Bazley's bounds for two electrons on a sphere

Two electrons on the surface of a sphere in ℝ³ have H = −½(∇₁² + ∇₂²) + V, with V = 8/r along the chord r, for unit radius. For a radius of 8 bohr the energy is E/64 hartree. E is the second level of symmetry ¹Fᵉ, whose states are functions of r times (ζ₁z₂ − ζ₂z₁)(ζ₁² − ζ₂²), with ζ = x + iy.

Bounds are rounded outwards (lower ones down, upper ones up). Gaps and other percentages come from the printed numbers.

Write the state as f(r) times the free state with orbital momenta 1 and 3. On f, H = 7 + K + V, and means ⟨…⟩ have the weight r⁵(4 − r²)² on [0, 2]. Here Krᵏ = ¼k(k + 10) rᵏ − k(k + 4) rᵏ⁻², so Kr² = −12 + 6r² and Kr⁴ = −32r² + 14r⁴. ⟨Krᵏ⟩ = 0 and ⟨r⟩ = 320/231 give ⟨r⁻¹⟩ = 16/21, ⟨r²⟩ = 2, ⟨r³⟩ = 1280/429, ⟨r⁴⟩ = 32/7, ⟨r⁵⟩ = 1024/143, ⟨r⁶⟩ = 80/7, ⟨r⁷⟩ = 4096/221, ⟨r⁸⟩ = 640/21 and ⟨r⁹⟩ = 16384/323.

K has eigenfunctions f₀ = 1, f₁ = 1 − (1/2)r² and f₂ = 1 − (7/6)r² + (7/24)r⁴, at 0, 6 and 14, and ⟨f₁²⟩ = ⟨1 − r² + (1/4)r⁴⟩ = 1 − 2 + 8/7 = 1/7 and ⟨f₂²⟩ = ⟨1 − (7/3)r² + (35/18)r⁴ − (49/72)r⁶ + (49/576)r⁸⟩ = 1 − 14/3 + 80/9 − 70/9 + 70/27 = 1/27. If P projects on the first n, Schwarz's inequality gives Bazley's V ≥ P(PV⁻¹P)⁻¹P. K plus this smaller operator is an n × n matrix with all other levels untouched, so its levels are lower bounds. V⁻¹ = r/8 needs
⟨f₀|r|f₀⟩ = ⟨r⟩ = 320/231
⟨f₀|r|f₁⟩ = ⟨r − (1/2)r³⟩ = 320/231 − 640/429 = −320/3003
⟨f₁|r|f₁⟩ = ⟨r − r³ + (1/4)r⁵⟩ = 320/231 − 1280/429 + 256/143 = 192/1001
⟨f₀|r|f₂⟩ = ⟨r − (7/6)r³ + (7/24)r⁵⟩ = 320/231 − 4480/1287 + 896/429 = −64/9009
⟨f₁|r|f₂⟩ = ⟨r − (5/3)r³ + (7/8)r⁵ − (7/48)r⁷⟩ = 320/231 − 6400/1287 + 896/143 − 1792/663 = −3776/153153
⟨f₂|r|f₂⟩ = ⟨r − (7/3)r³ + (35/18)r⁵ − (49/72)r⁷ + (49/576)r⁹⟩ = 320/231 − 8960/1287 + 17920/1287 − 25088/1989 + 12544/2907 = 142400/2909907.
Normalized, V⁻¹ ≈ [[0.1732, −0.03524, −0.004614], [−0.03524, 0.1678, −0.04237], [−0.004614, −0.04237, 0.1652]], which is inverted before rounding.
For n = 2, inverting and adding K gives [[6.033, 1.267], [1.267, 12.224]], with second eigenvalue 9.1285 + √(3.0955² + 1.267²) ≈ 12.473 < 14, so E − 7 ≥ 12.473.
For n = 3, inverting and adding K gives [[6.076, 1.410, 0.531], [1.410, 12.698, 1.758], [0.531, 1.758, 20.520]], with second eigenvalue 12.566 < 24, so E − 7 ≥ 12.565.

From above, ⟨1/r − (1/2)r⟩ = 16/21 − 160/231 = 16/231 and ⟨1/r − r + (1/4)r³⟩ = 16/21 − 320/231 + 320/429 = 368/3003 give the Ritz matrix [[6.095, 1.466], [1.466, 12.862]], with second eigenvalue 9.4785 + √(3.3835² + 1.466²) ≈ 13.166. Here are the bounds on E − 7, with gaps relative to V's shift of this level, about 6.59.
n | lower | upper | gap
2 | 12.473 | 13.167 | 11%
3 | 12.565 | 12.601 | 0.55%
4 | 12.5791 | 12.5890 | 0.15%
8 | 12.58548 | 12.58599 | 0.0077%
16 | 12.585887 | 12.585911 | 0.00036%
32 | 12.58590780 | 12.58590868 | 1.3×10⁻⁵%
The last step divides the gap by 0.00036/(1.3×10⁻⁵) ≈ 28 ≈ 2^4.8, and 95% of the rest is the lower bound's, measured from the middle of the final enclosure. Even functions miss the cusp f′(0)/f(0) = 8/5. Inner projections and Rayleigh–Ritz on 6 powers of r, odd ones included (20 ms), give 12.5859086390 ≤ E − 7 ≤ 12.5859086403. Altogether 19.5859086390 ≤ E ≤ 19.5859086403.